The ground-state spin of Fe₁₀ as a 10-site fragment of the face-centred cubic lattice

All 10 sites are Fe³⁺ (s = 5/2). H = Σ J Sᵢ·Sⱼ over 25 bonds (model values, cm⁻¹):
J = 40 on 1–2, 1–3, 1–4, 1–5, 2–3, 2–4, 2–6, 3–5, 3–6, 3–7, 4–5, 4–6, 4–8, 5–6, 5–7, 5–8, 5–9, 6–7, 6–8, 6–10, 7–9, 7–10, 8–9, 8–10, 9–10
Without diagonalizing, which total spin from 0 to 25 has the least energy E(S)? M is the total Sᶻ.

Bounds are rounded outwards (lower ones down, upper ones up). Differences and the percentage come from the printed bounds.

Lieb–Mattis fails on the loop 1–2–3–1, with its 3 antiferromagnetic bonds. A best collinear state turns 2, 5, 7, 8 down and frustrates 1–3, 1–4, 3–6, 4–6, 5–7, 5–8, 6–10, 9–10, for an energy −6250 + 2×2000 = −2250 and |M| = 5. Others tie with it at |M| = 0.

S(A) sums the spins on the sites A, and a ⊗ b → c gives the sizes of two spins and of their sum. In a coupled state Sᵢ acts as gᵢS(A) (projection theorem), with g = 1 at first. Joining A to B adds the energy K times the product S(A)·S(B), where K = Σ J gᵢgⱼ over the bonds between them:
  Align S(2,5) to 5: g = 1/2.
  Align S(3,4) to 5: g = 1/2.
  Align S(6,9) to 5: g = 1/2.
  Align S(7,8) to 5: g = 1/2.
  S(6,9) with S(7,8), 5 ⊗ 5 → 5: product (30 − 30 − 30)/2 = −15, K = 4×40×(1/2)×(1/2) = 40, energy −600; g scales by 1/2 and 1/2.
  S(2,5) with S(3,4), 5 ⊗ 5 → 5: product (30 − 30 − 30)/2 = −15, K = 4×40×(1/2)×(1/2) = 40, energy −600; g scales by 1/2 and 1/2.
  S₁ with S(2,3,4,5), 5/2 ⊗ 5 → 5/2: product (8.75 − 8.75 − 30)/2 = −15, K = 4×40×(1/4) = 40, energy −600; g scales by (8.75 − 15)/8.75 = −5/7 and 12/7.
  S(1…5) with S₁₀, 5/2 ⊗ 5/2 → 5: product (30 − 8.75 − 8.75)/2 = 6.25, K = 0, energy 0; g scales by 1/2 and 1/2.
  S(1…5,10) with S(6,7,8,9), 5 ⊗ 5 → 0: product (0 − 30 − 30)/2 = −30, K = 9×40×(3/14)×(1/4) + 4×40×(1/4)×(1/2) = 275/7, energy −8250/7.
So min E ≤ −3×600 − 8250/7 = −20850/7, with S = 0. A matrix-product state certifies E(0) ≤ −3344.3. Any sector with a lower bound above that is out.

Split H − 220M into solvable pieces and their symmetry images, whose minima add up to a lower bound. M′ is a piece's own M:
  20 S₃·S₇ − 40M′ is least at 5/2 ⊗ 5/2 → 1: 20×(−7.75) − 40×1 = −195; likewise S₄·S₈
  10 S(1,2,3)² − 70M′ is least at spin 5/2: 10×8.75 − 70×(5/2) = −87.5; likewise S(1,2,4)², S(7,9,10)² and S(8,9,10)²
  10 S(1,3,5)² − 40M′ is least at spin 3/2: 10×3.75 − 40×(3/2) = −22.5 [8 images]
  10 S(3,5,6,7)² − 30M′ is least at spin 1: 10×2 − 30×1 = −10; likewise S(4,5,6,8)²
Bonds in several pieces get their full J: 2×20 = 40 on 1–2, 1–3, 1–5, 3–5, 3–7, 5–6 (and bonds equivalent by symmetry). The pieces' fields total 2×70 + 2×40 = 220 on 1, 2, 9, 10; 70 + 3×40 + 30 = 220 on 3, 4, 7, 8; 4×40 + 2×30 = 220 on 5, 6. Subtract the squares' s(s+1) terms, 3850. The sum is −2×195 − 4×87.5 − 8×22.5 − 2×10 − 3850 = −4790, so at M = S, E(S) ≥ −4790 + 220S. That reaches −3344.3 at S ≈ 6.57, and excludes S ≥ 7.

A moment bound minimizes ⟨H⟩ requiring only ⟨O†O⟩ ≥ 0 for spin polynomials O of a given degree (at degree 3, scalars and vectors on connected sites), and that S² acts as S(S+1) in the moments used. Optimality adds two facts about a sector's lowest state: ⟨[H, Sᵢ·Sⱼ×Sₖ]⟩ = 0, and ⟨[O, [H, O]]⟩ ≥ 0 for O = Σ c Sᵢ·Sⱼ. Certified bounds on E(S) (costs are for S = 0), with a dash where one wasn't run:
S | multiplets | degree 1 (12 moments, <0.1 s) ≥ | degree 2 (192, 0.2 s) ≥ | + optimality (192, 0.3 s) ≥ | + degree 3 (1761, 8 s) ≥ | trial ≤
0 | 70,146 | −4046.5 | −3378.9 | −3370.7 | −3345.4 | −3344.3
1 | 204,050 | −4021.0 | −3354.0 | −3345.6 | −3320.4 | −3316.1
2 | 319,725 | −3970.0 | −3303.1 | – | – | –
3 | 407,925 | −3893.5 | −3226.2 | – | – | –
4 | 463,155 | −3791.4 | −3123.1 | – | – | –
5 | 484,155 | −3663.8 | −2994.0 | – | – | –
6 | 473,670 | −3510.7 | −2838.9 | – | – | –
The spins not listed are already excluded.

Degree 1 removes none; degree 2 removes S = 2 to 6; optimality removes none; degree 3 removes S = 1. E(0) is enclosed to 1.1 cm⁻¹ (0.033% of 3344.3). So the ground state has S = 0. The lowest level of another spin lies between −3320.4 + 3344.3 = 23.9 and −3316.1 + 3345.4 = 29.3 cm⁻¹ higher.

Uncertified, symmetrized ⟨Sᵢ·Sⱼ⟩ at S = 0 in the last relaxation (trial state in brackets), for one bond of each symmetry class: −1.94 (−1.93) on 1–2, −4.42 (−4.42) on 1–3, −5.49 (−5.49) on 1–5, −0.23 (−0.23) on 3–5, −6.97 (−6.98) on 3–7, −6.65 (−6.65) on 5–6.